A sum of squares for an Ising model with transverse fields on some sites on an open chain of six sites

Each site has a spin ½ with Pauli matrices X, Y, Z, and a string is a product of these. Enclose the lowest eigenvalue E₀ of
  (a) H = Z₁Z₂ + Z₂Z₃ + Z₃Z₄ + Z₄Z₅ + Z₅Z₆ − 4X₄ − X₅
  (b) H = −3Z₁Z₂ − 2Z₂Z₃ − 3Z₃Z₄ − 2Z₄Z₅ − 3Z₅Z₆ − 4X₂ − X₃ − 2X₆
  (c) H = −Z₁Z₂ − Z₂Z₃ − Z₃Z₄ − Z₄Z₅ − Z₅Z₆ − 3X₂ − 3X₃ − 2X₄

Bounds are rounded outwards (lower ones down, upper ones up). Unless stated otherwise, percentages come from the rounded numbers as printed.

(a) Giving each term its own lowest eigenvalue, E₀ ≥ −10. The aim is to write the energy as a constant plus squares A†A, whose means cannot be negative. In A†A, two strings with real coefficients leave a cross term only if they commute, and a relative factor i reverses that. Take
  A₁ = 4 − 4X₄ + iZ₃Y₄ + iY₄Z₅
    A₁†A₁ = 34 − 32X₄ + 8Z₃Z₄ + 8Z₄Z₅ + 2Z₃Z₅
  A₂ = 6 + 4Z₅Z₆ − 4X₅ − Z₃Z₅
    A₂² = 69 + 48Z₅Z₆ − 48X₅ − 12Z₃Z₅ − 8Z₃Z₆
Let W = 6A₁†A₁ + A₂², and compare it with the energy term by term:
operator | coefficient in W | in 48H
Z₁Z₂ | 0 | 48
Z₂Z₃ | 0 | 48
Z₃Z₄ | 6·8 = 48 | 48
Z₄Z₅ | 6·8 = 48 | 48
Z₅Z₆ | 48 | 48
X₄ | 6·(−32) = −192 | −192
X₅ | −48 | −48
Z₃Z₅ | 6·2 − 12 = 0 | 0
Z₃Z₆ | −8 | 0
1 | 6·34 + 69 = 273 | 0
So 48H = W − 273 + 48Z₁Z₂ + 48Z₂Z₃ + 8Z₃Z₆. As ⟨W⟩ ≥ 0 and no string's mean exceeds 1 in size, E₀ ≥ (−273 − 48 − 48 − 8)/48 = −377/48 ≥ −7.8542.

For an upper bound, take these blocks side by side (unnormalized, with Z = 1 on ↑):
  |↑↓↑⟩ on sites 1, 2 and 3, with ⟨Z₃⟩ = 1, ⟨Z₁Z₂⟩ = ⟨Z₂Z₃⟩ = −1
  2|↑↑↓⟩ + |↑↓↓⟩ + 3|↓↑↓⟩ + |↓↓↓⟩ on sites 4, 5 and 6, with ⟨X₄⟩ = 14/15, ⟨Z₄⟩ = ⟨Z₄Z₅⟩ = −1/3, ⟨X₅⟩ = 2/3, ⟨Z₅Z₆⟩ = −11/15
A term's mean is the product of its parts' means in the blocks. This gives ⟨H⟩ = −1 − 1 − 1/3 − 1/3 − 11/15 − 4·(14/15) − 2/3 = −39/5 = −7.8.

Hence −7.8542 ≤ E₀ ≤ −7.8, a gap of 0.69% of the trial energy's depth below the spectrum's mean (at 0). Numerically (uncertified) E₀ ≈ −7.8140, so the lower bound has 74% of the slack. Of the unrounded lower bound's slack in the ground state, in shares rounded to add up, the squares in turn hold 70%, 30%, and the leftover terms 0%.

(b) Term by term, E₀ ≥ −20. Take
  A₁ = 6 − 3Z₁Z₂ − 2Z₂Z₃ − 4X₂
    A₁² = 65 − 36Z₁Z₂ − 24Z₂Z₃ − 48X₂ + 12Z₁Z₃
  A₂ = 4 − 3Z₃Z₄ − X₃ − Z₁Z₃
    A₂² = 27 − 24Z₃Z₄ − 8X₃ − 8Z₁Z₃ + 6Z₁Z₄
  A₃ = 4 − 3Z₅Z₆ − 2X₆
    A₃² = 29 − 24Z₅Z₆ − 16X₆
Let W = 2A₁² + 3A₂² + 3A₃²:
operator | in W | in 24H
Z₁Z₂ | 2·(−36) = −72 | −72
Z₂Z₃ | 2·(−24) = −48 | −48
Z₃Z₄ | 3·(−24) = −72 | −72
Z₄Z₅ | 0 | −48
Z₅Z₆ | 3·(−24) = −72 | −72
X₂ | 2·(−48) = −96 | −96
X₃ | 3·(−8) = −24 | −24
X₆ | 3·(−16) = −48 | −48
Z₁Z₃ | 2·12 + 3·(−8) = 0 | 0
Z₁Z₄ | 3·6 = 18 | 0
1 | 2·65 + 3·27 + 3·29 = 298 | 0
So 24H = W − 298 − 48Z₄Z₅ − 18Z₁Z₄. Thus E₀ ≥ (−298 − 48 − 18)/24 = −91/6 ≥ −15.1667.

For an upper bound, take these blocks side by side:
  |↓↑⟩ + 3|↓↓⟩ on sites 1 and 2, with ⟨X₂⟩ = 3/5, ⟨Z₂⟩ = −4/5, ⟨Z₁Z₂⟩ = 4/5
  |↑↓⟩ + 7|↓↓⟩ on sites 3 and 4, with ⟨X₃⟩ = 7/25, ⟨Z₃⟩ = −24/25, ⟨Z₄⟩ = −1, ⟨Z₃Z₄⟩ = 24/25
  |↓↑⟩ + 3|↓↓⟩ on sites 5 and 6, with ⟨Z₅⟩ = −1, ⟨X₆⟩ = 3/5, ⟨Z₅Z₆⟩ = 4/5
This gives ⟨H⟩ = −3·(4/5) − 2·(−4/5)·(−24/25) − 3·(24/25) − 2·(−1)·(−1) − 3·(4/5) − 4·(3/5) − 7/25 − 2·(3/5) = −15.096.

Hence −15.1667 ≤ E₀ ≤ −15.096, a gap of 0.47% of the trial energy's depth below the spectrum's mean (at 0). Numerically E₀ ≈ −15.1218, so the lower bound has 64% of the slack. The squares hold 45%, 12%, 43%, and the leftover terms 0%.

(c) Term by term, E₀ ≥ −13. Take
  A₁ = 10 − 3Z₃Z₄ − 9X₃ − Z₁Z₃
    A₁² = 191 − 60Z₃Z₄ − 180X₃ − 20Z₁Z₃ + 6Z₁Z₄
  A₂ = 3 − Z₁Z₂ − Z₂Z₃ − 3X₂
    A₂² = 20 − 6Z₁Z₂ − 6Z₂Z₃ − 18X₂ + 2Z₁Z₃
  A₃ = 2 − Z₄Z₅ − 2X₄
    A₃² = 9 − 4Z₄Z₅ − 8X₄
Let W = A₁² + 10A₂² + 15A₃²:
operator | in W | in 60H
Z₁Z₂ | 10·(−6) = −60 | −60
Z₂Z₃ | 10·(−6) = −60 | −60
Z₃Z₄ | −60 | −60
Z₄Z₅ | 15·(−4) = −60 | −60
Z₅Z₆ | 0 | −60
X₂ | 10·(−18) = −180 | −180
X₃ | −180 | −180
X₄ | 15·(−8) = −120 | −120
Z₁Z₃ | −20 + 10·2 = 0 | 0
Z₁Z₄ | 6 | 0
1 | 191 + 10·20 + 15·9 = 526 | 0
So 60H = W − 526 − 60Z₅Z₆ − 6Z₁Z₄. Thus E₀ ≥ (−526 − 60 − 6)/60 = −148/15 ≥ −9.8667.

For an upper bound, take these blocks side by side:
  4|↓↑↑⟩ + 4|↓↑↓⟩ + 5|↓↓↑⟩ + 7|↓↓↓⟩ on sites 1, 2 and 3, with ⟨X₂⟩ = 48/53, ⟨X₃⟩ = 51/53, ⟨Z₃⟩ = −12/53, ⟨Z₁Z₂⟩ = 21/53, ⟨Z₂Z₃⟩ = 12/53
  |↑↓↓⟩ + 2|↓↓↓⟩ on sites 4, 5 and 6, with ⟨X₄⟩ = 4/5, ⟨Z₄⟩ = −3/5, ⟨Z₄Z₅⟩ = 3/5, ⟨Z₅Z₆⟩ = 1
This gives ⟨H⟩ = −21/53 − 12/53 − (−12/53)·(−3/5) − 3/5 − 1 − 3·(48/53) − 3·(51/53) − 2·(4/5) = −2534/265 ≤ −9.5622.

Hence −9.8667 ≤ E₀ ≤ −9.5622, a gap of 3.2% of the trial energy's depth below the spectrum's mean (at 0). Numerically E₀ ≈ −9.6446, so the lower bound has 73% of the slack. The squares hold 25%, 31%, 21%, and the leftover terms 23%.